Metropolis dynamics of a binary source with two bits of memory

A doubly infinite stationary sequence of bits continues with a 1 after 00, 01, 10 and 11 with probabilities 2/3, 2/3, 1/2 and 3/4. Each site flips at the rate min(1, new probability/old probability). Bound the generator's gap Δ in equilibrium.

All bounds are rounded outwards (lower ones down, upper ones up), and the certificate's g − Σa is rounded down. The percentage width comes from the printed bounds.

Minus the generator is H = Σhᵢ, where hᵢ flips site i (the dot), and is a projector times the sum g of its two rates:
context | 0 → 1 | 1 → 0 | g
00·00 | 1 | 1/3 | 4/3
00·01 00·10 01·00 10·00 | 1 | 2/3 | 5/3
00·11 01·10 11·00 | 1 | 4/9 | 13/9
01·01 10·01 10·10 | 3/4 | 1 | 7/4
01·11 11·10 | 1 | 8/27 | 35/27
10·11 11·01 | 1 | 8/9 | 17/9
11·11 | 1 | 16/81 | 97/81

Path coupling gives Δ ≥ κ if a one-site difference between two copies always heals faster, by κ, than it spreads. It spreads to a neighbour at the difference of that neighbour's two flip rates. The worst contexts, one for each net rate:
context | healing rate | spreading rates at offsets −2,−1,1,2 | net
0111·1110 | 97/81 | 4/27, 56/81, 56/81, 4/27 | −13/27
0011·1111 | 97/81 | 2/9, 19/27, 56/81, 8/81 | −14/27
0011·1101 | 97/81 | 2/9, 19/27, 19/27, 1/9 | −44/81
0011·1110 | 97/81 | 2/9, 19/27, 56/81, 4/27 | −46/81
0011·1100 | 97/81 | 2/9, 19/27, 19/27, 2/9 | −53/81
So it fails.

On 2 free sites (in parentheses) between fixed ones, the slowest blocks of H are
00(00,01,10,11)11 (and 1 more with this spectrum): [[54,−27,−27,0], [−12,39,0,−27], [−18,0,45,−27], [0,−12,−8,20]]/27, characteristic polynomial x(729x³ − 4266x² + 7701x − 4396), eigenvalues 0, 1.28, 1.57, 3.00
01(00,01,10,11)10: [[162,−81,−81,0], [−108,216,0,−108], [−108,0,216,−108], [0,−32,−32,64]]/108, characteristic polynomial x(x − 2)(54x² − 221x + 161), eigenvalues 0, 0.948, 2, 3.14
01(00,01,10,11)11 (and 1 more with this spectrum): [[567,−324,−243,0], [−288,612,0,−324], [−324,0,648,−324], [0,−96,−64,160]]/324, characteristic polynomial x(2916x³ − 17883x² + 32762x − 17507), eigenvalues 0, 0.953, 1.95, 3.23
11(00,01,10,11)11: [[162,−81,−81,0], [−72,153,0,−81], [−72,0,153,−81], [0,−16,−16,32]]/81, characteristic polynomial x(9x − 17)(729x² − 3123x + 2290), eigenvalues 0, 0.939, 17/9, 3.34

On 3 free sites, the slowest blocks of H are
01(000,001,010,011,100,101,110,111)11 (and 1 more with this spectrum): [[891,−324,−243,0,−324,0,0,0], [−144,711,0,−324,0,−243,0,0], [−324,0,972,−324,0,0,−324,0], [0,−288,−96,708,0,0,0,−324], [−216,0,0,0,864,−324,−324,0], [0,−324,0,0,−288,936,0,−324], [0,0,−144,0,−288,0,756,−324], [0,0,0,−96,0,−64,−64,224]]/324, eigenvalues 0, 0.927, 1.38, 2.05, 2.66, …
11(000,001,010,011,100,101,110,111)11: [[891,−324,−243,0,−324,0,0,0], [−144,792,0,−324,0,−324,0,0], [−324,0,972,−324,0,0,−324,0], [0,−288,−96,708,0,0,0,−324], [−144,0,0,0,792,−324,−324,0], [0,−288,0,0,−288,900,0,−324], [0,0,−96,0,−288,0,708,−324], [0,0,0,−64,0,−64,−64,192]]/324, eigenvalues 0, 0.903, 1.36, 2.00, 2.56, …

A short certificate, checked exactly, is M = 0.5{h₁,h₂} + 0.5{h₂,h₃} + {h₁,h₃} + ΣᵢΣ_P aᵢ(P) g(P) Pᵢ ≥ 0, where h = Σg(P) P, with one projector P for each context:
context | g | a₁, a₂, a₃ | g − Σa
00·00 | 4/3 | 0, 0.6, −0.12 | 0.853
00·01 | 5/3 | 0.6, −0.2, 0.41 | 0.856
00·10 | 5/3 | 0.2, −0.1, 0.71 | 0.856
00·11 | 13/9 | −0.1, 0.12, 0.57 | 0.854
01·00 | 5/3 | 0.75, −0.1, 0.16 | 0.856
01·01 | 7/4 | 0.35, 0.45, 0.1 | 0.85
01·10 | 13/9 | 0.25, 0.1, 0.24 | 0.854
01·11 | 35/27 | 0.04, 0.25, 0.15 | 0.856
10·00 | 5/3 | 0.4, −0.2, 0.61 | 0.856
10·01 | 7/4 | 0.65, −0.4, 0.65 | 0.85
10·10 | 7/4 | 0.1, 0.45, 0.35 | 0.85
10·11 | 17/9 | −0.1, 0.65, 0.48 | 0.858
11·00 | 13/9 | 0.55, 0.1, −0.06 | 0.854
11·01 | 17/9 | 0.48, 0.64, −0.09 | 0.858
11·10 | 35/27 | 0.16, 0.24, 0.04 | 0.856
11·11 | 97/81 | 0.01, 0.32, 0.01 | 0.857
The anticommutators have total weight 1 at each distance up to 2, as in H², and farther terms commute and have products ≥ 0. So the translates of M add up to at most H² − 0.85H, and Δ ≥ 0.85.

The transfer matrix on 00, 01, 10, 11 is [[4,8,0,0], [0,0,4,8], [6,6,0,0], [0,0,3,9]]/12. From (x − 1)(72x³ − 6x² − 1) = 0 its top eigenvalue is 1, with left vector (9, 12, 12, 32) and right (1, 1, 1, 1). So P(000) = 3/65, P(001) = 6/65, P(010) = 4/65, P(011) = 8/65, P(100) = 6/65, P(101) = 6/65, P(110) = 8/65, P(111) = 24/65.

Upper bounds. A test function Σₓe^(ikx)uₓ gives Δ ≤ f/S, its Dirichlet form over its variance, per site. Below, [w] is 1 where the string w occurs and 0 elsewhere. For u = [11] at k = 0, f sums probability × rate × |change|² over one direction of each move that contributes: 00(1→0)10 1/65 × 2/3 × 1; 00(1→0)11 3/65 × 4/9 × 1; 10(1→0)10 1/65 × 1 × 1; 10(1→0)11 3/65 × 8/9 × 1; 01(1→0)00 1/65 × 2/3 × 1; 01(1→0)01 1/65 × 1 × 1; 01(1→0)10 3/130 × 4/9 × 4; 01(1→0)11 9/130 × 8/27 × 4; 11(1→0)00 3/65 × 4/9 × 1; 11(1→0)01 3/65 × 8/9 × 1; 11(1→0)10 9/130 × 8/27 × 4; 11(1→0)11 27/130 × 16/81 × 4. S is the Fourier sum of the covariances at all distances, and both come from unrounded values. The best few distinct bounds from each length of string, with k the best multiple of π/2 or π/3 for each u:
u | mean | covariance at distance 0, 1, … | k | S | f | Δ ≤
[0] | 21/65 | 924/4225, 144/4225, 14/4225 | 0 | 0.302 | 4/13 | 1.02
[01] | 12/65 | 636/4225, −144/4225, −14/4225 | 0 | 0.0786 | 2/15 | 1.70
[11] | 32/65 | 1056/4225, 536/4225, 146/4225 | 0 | 0.592 | 106/195 | 0.919
[011] | 8/65 | 456/4225, −64/4225, −64/4225 | π/3 | 2904/24635 | 44/195 | 379/198
[111] | 24/65 | 984/4225, 594/4225, 603/8450 | 0 | 0.7064 | 2/3 | 0.944
[1111] | 18/65 | 846/4225, 1107/8450, 0.0791, 0.0401 | 0 | 0.729 | 29/39 | 1.03
Optimizing u on 3, 4, 5, 7, 9 sites (4, 8, 16, 64, 256 parameters, 0.4 s) gives Δ ≤ 0.8866, 0.8832, 0.88260, 0.88253, 0.88253 at k = 0.

Lower bounds. Let εₘ be the least nonzero level of m consecutive terms with the worst fixed boundary. Terms more than 2 apart commute, so their products are ≥ 0, and ‖h‖ ≤ 17/9. Squaring the block and adding its translates, as Knabe did, then gives Δ ≥ (mεₘ − 2² × 17/9)/(m − 2), which no length below makes positive. More flexibly, a semidefinite program makes Σᵢⱼhᵢhⱼ/(m − |i − j|) − γΣhᵢ/m + Y⊗1 − 1⊗Y ≥ 0 on the block, where Y acts on the excited states of m − 1 terms, within each class of strings that they connect. Over all translates Y cancels and only distant products are missing, so H² ≥ γH and Δ ≥ γ.
m | largest matrix | εₘ ≥ | that boundary | unknowns in Y | γ | seconds
3 | 8 | 0.9032 | 11…11 | 96 | 0.867 | 0.06
4 | 16 | 0.8955 | 11…11 | 448 | 0.8804 | 0.1
5 | 32 | 0.8911 | 11…11 | 1920 | 0.88217 | 2
6 | 64 | 0.8890 | 11…11 | – | not run | 0.03
7 | 128 | 0.8879 | 11…11 | – | not run | 0.09
8 | 256 | 0.8871 | 11…11 | – | not run | 0.5

What mattered at m = 5. Each version of that inequality is limited by a worst block state (uncertified), whose products at distance 0, 1, … add up to about the best γ, in units of its energy. With Y = 0 it has 14, 24, 24, 24, 14% of its energy on successive terms, whereas Y forces equal shares.
version | % of its energy in the leading contexts | products by distance | γ
Y = 0 | 11·11: 55, 10·11: 9, 11·01: 9, 01·11: 8, the rest: 19 | 1.379, −0.580, −0.037, 0.002, 0.0002 | 0.764
no products beyond distance 2 | 11·11: 48, 01·11: 10, 11·10: 10, 10·11: 8, the rest: 24 | 1.386, −0.490, −0.026 | 0.869
full | 11·11: 42, 01·11: 11, 11·10: 11, 10·11: 9, the rest: 27 | 1.401, −0.474, −0.049, 0.004, 0.001 | 0.88217

So 0.88217 ≤ Δ ≤ 0.88253, a width of 0.041% of the upper bound.